Superlattice of three kinds of layer, with ε₁, ε₂, ε₃, ε₄, ε₅, ε₆ and ε₇

An infinite stack has layers of kinds A, B and C. A bracket is 1 if the layers that end at i match it, forwards or backwards, and 0 otherwise, where a dot matches any layer. The energy is the sum over i of w = ε₁[B] + ε₂[AB] + ε₃[AC] + ε₄[BC] + ε₅[A.C] + ε₆[ACB] + ε₇[B.B]. Bound the least energy per layer, E₀, over all sequences, for (ε₁, ε₂, ε₃, ε₄, ε₅, ε₆, ε₇) = (−4, −2, 2, −3, −2, 2, −1), (3, 2, −3, −2, −2, 2, −2) and (−9, −2, 6, 8, 7, −1, 6).

A sequence is a walk v → v′ on 9 states, the last two symbols, and w(x) is the cost of appending x. For any function u, u(v′) − u(v) telescopes, so E₀ ≥ min [w + u(v′) − u(v)] over all steps. Any cycle's mean cost is an upper bound, and the best u reaches the minimum mean cycle.

For (−4, −2, 2, −3, −2, 2, −1), no step is cheaper than appending B to BC, so E₀ ≥ −4 − 3 − 1 = −8. Let fₖ(v) = min [w + fₖ₋₁(v′)], with f₀ = 0, be the least cost of k steps from v.

v | w(A) | w(B) | w(C) | f₁ | f₂ | f₃ | f₄
AA | 0 | −6 | 0 | −6 | −11 | −19 | −23
AB | −2 | −4 | −5 | −5 | −13 | −17 | −24
AC | 2 | −5 | −2 | −5 | −9 | −16 | −21
BA | 0 | −7 | 2 | −7 | −12 | −20 | −24
BB | −2 | −5 | −3 | −5 | −11 | −16 | −22
BC | 4 | −8 | 0 | −8 | −12 | −19 | −24
CA | −2 | −6 | 2 | −6 | −11 | −19 | −23
CB | −4 | −4 | −3 | −4 | −11 | −16 | −24
CC | 0 | −7 | 0 | −7 | −11 | −18 | −23

Cutting the walk into free pieces of k steps gives E₀ ≥ min fₖ/k = −8, −13/2, −20/3, −6. Karp's algorithm finds the cycle (ABCB), which gives E₀ ≤ −6, leaving gaps of 25%, 6.3%, 8.3%, 0. Gaps are relative to the full range of the energy per layer, from the minimum to the maximum mean cycle, 8. Take u = min [fₖ + 6k] over k = 0 to 4. Then no excess Δ = w + u(v′) − u(v) + 6 is negative:

v | u | Δ(A) | Δ(B) | Δ(C)
AA | −1 | 6 | 0 | 7
AB | −1 | 3 | 3 | 0
AC | 0 | 7 | 1 | 3
BA | −2 | 7 | 0 | 10
BB | 0 | 2 | 1 | 1
BC | −2 | 11 | 0 | 7
CA | −1 | 4 | 0 | 9
CB | 0 | 0 | 2 | 1
CC | −1 | 6 | 0 | 6

Δ vanishes along CB → BA → AB → BC → CB, which repeats (ABCB), so E₀ = (ε₁ + ε₂ + ε₄ + ε₅ + ε₇)/2 = −6. No other cycle ties. A cheapest fault, …(ABCB) CB (ABCB)…, pays 1 on CB → BC. Now vary ε₇ alone. As E₀ is concave, certificates at the crossings and limits (not shown) prove the whole table.

a ground state | E₀ | range
(B) | ε₇ − 4 | ε₇ ≤ −3
(ABCB) | (ε₇ − 11)/2 | −3 ≤ ε₇ ≤ 11/3
(AABCCB) | −11/3 | ε₇ ≥ 11/3

For (3, 2, −3, −2, −2, 2, −2), no step is cheaper than appending C to AA, so E₀ ≥ −3 − 2 = −5.

v | w(A) | w(B) | w(C) | f₁ | f₂ | f₃ | f₄
AA | 0 | 5 | −5 | −5 | −8 | −12 | −15
AB | 2 | 3 | −4 | −4 | −5 | −9 | −12
AC | −3 | 3 | −2 | −3 | −7 | −10 | −14
BA | 0 | 3 | −3 | −3 | −6 | −10 | −13
BB | 2 | 1 | −2 | −2 | −3 | −7 | −10
BC | −1 | −1 | 0 | −1 | −5 | −8 | −12
CA | −2 | 5 | −3 | −3 | −7 | −10 | −14
CB | 0 | 3 | −2 | −2 | −3 | −7 | −10
CC | −5 | 1 | 0 | −5 | −8 | −12 | −15

So E₀ ≥ min fₖ/k = −5, −4, −4, −15/4. Karp's algorithm finds the cycle (AACC), which gives E₀ ≤ −7/2, leaving gaps of 24%, 8.1%, 8.1%, 4.1%. Gaps are relative to the full range, 37/6. Take u = min [fₖ + (7/2)k] over k = 0 to 4. Then no excess Δ = w + u(v′) − u(v) + 7/2 is negative:

v | u | Δ(A) | Δ(B) | Δ(C)
AA | −3/2 | 7/2 | 19/2 | 0
AB | −1/2 | 6 | 7 | 0
AC | 0 | 1/2 | 13/2 | 0
BA | 0 | 2 | 6 | 1/2
BB | 0 | 11/2 | 9/2 | 3/2
BC | 0 | 5/2 | 5/2 | 2
CA | 0 | 0 | 8 | 1/2
CB | 0 | 7/2 | 13/2 | 3/2
CC | −3/2 | 0 | 6 | 7/2

Δ vanishes along CC → CA → AA → AC → CC, which repeats (AACC), so E₀ = (ε₃ + 2ε₅)/2 = −7/2. No other cycle ties. A cheapest fault, …(AACC) ACC (AACC)…, pays 1/2 on CA → AC. Now vary ε₃ alone.

a ground state | E₀ | range
(AC) | ε₃ | ε₃ ≤ −4
(AACC) | (ε₃ − 4)/2 | −4 ≤ ε₃ ≤ 1
(BC) | −3/2 | ε₃ ≥ 1

For (−9, −2, 6, 8, 7, −1, 6), no step is cheaper than appending B to AA, so E₀ ≥ −9 − 2 = −11.

v | w(A) | w(B) | w(C) | f₁ | f₂ | f₃ | f₄
AA | 0 | −11 | 13 | −11 | −20 | −23 | −27
AB | −2 | −9 | 15 | −9 | −12 | −16 | −25
AC | 6 | −2 | 7 | −2 | −11 | −14 | −18
BA | 0 | −5 | 6 | −5 | −14 | −20 | −23
BB | −2 | −3 | 8 | −3 | −7 | −16 | −22
BC | 5 | 5 | 0 | 0 | −6 | −15 | −18
CA | 7 | −11 | 6 | −11 | −20 | −23 | −27
CB | 5 | −9 | 8 | −9 | −12 | −16 | −25
CC | 13 | −1 | 0 | −1 | −10 | −13 | −17

So E₀ ≥ min fₖ/k = −11, −10, −23/3, −27/4. Karp's algorithm finds the cycle (AABB), which gives E₀ ≤ −11/2, leaving gaps of 35%, 29%, 14%, 8.1%. Gaps are relative to the full range, 31/2. Take u = min [fₖ + (11/2)k] over k = 0 to 4. Then no excess Δ = w + u(v′) − u(v) + 11/2 is negative:

v | u | Δ(A) | Δ(B) | Δ(C)
AA | −9 | 11/2 | 0 | 55/2
AB | −7/2 | 7/2 | 0 | 24
AC | 0 | 5/2 | 0 | 25/2
BA | −7/2 | 0 | 1/2 | 15
BB | 0 | 0 | 5/2 | 27/2
BC | 0 | 3/2 | 7 | 11/2
CA | −9 | 25/2 | 0 | 41/2
CB | −7/2 | 21/2 | 0 | 17
CC | 0 | 19/2 | 1 | 11/2

Δ vanishes along BB → BA → AA → AB → BB, which repeats (AABB), so E₀ = (ε₁ + ε₂)/2 = −11/2. No other cycle ties. A cheapest fault, …(AABB) ABB (AABB)…, pays 1/2 on BA → AB. Now vary ε₂ alone.

a ground state | E₀ | range
(AB) | (2ε₂ − 3)/2 | ε₂ ≤ −15/2
(ABB) | (2ε₂ − 12)/3 | −15/2 ≤ ε₂ ≤ −3
(AABB) | (ε₂ − 9)/2 | −3 ≤ ε₂ ≤ 3
(B) | −3 | ε₂ ≥ 3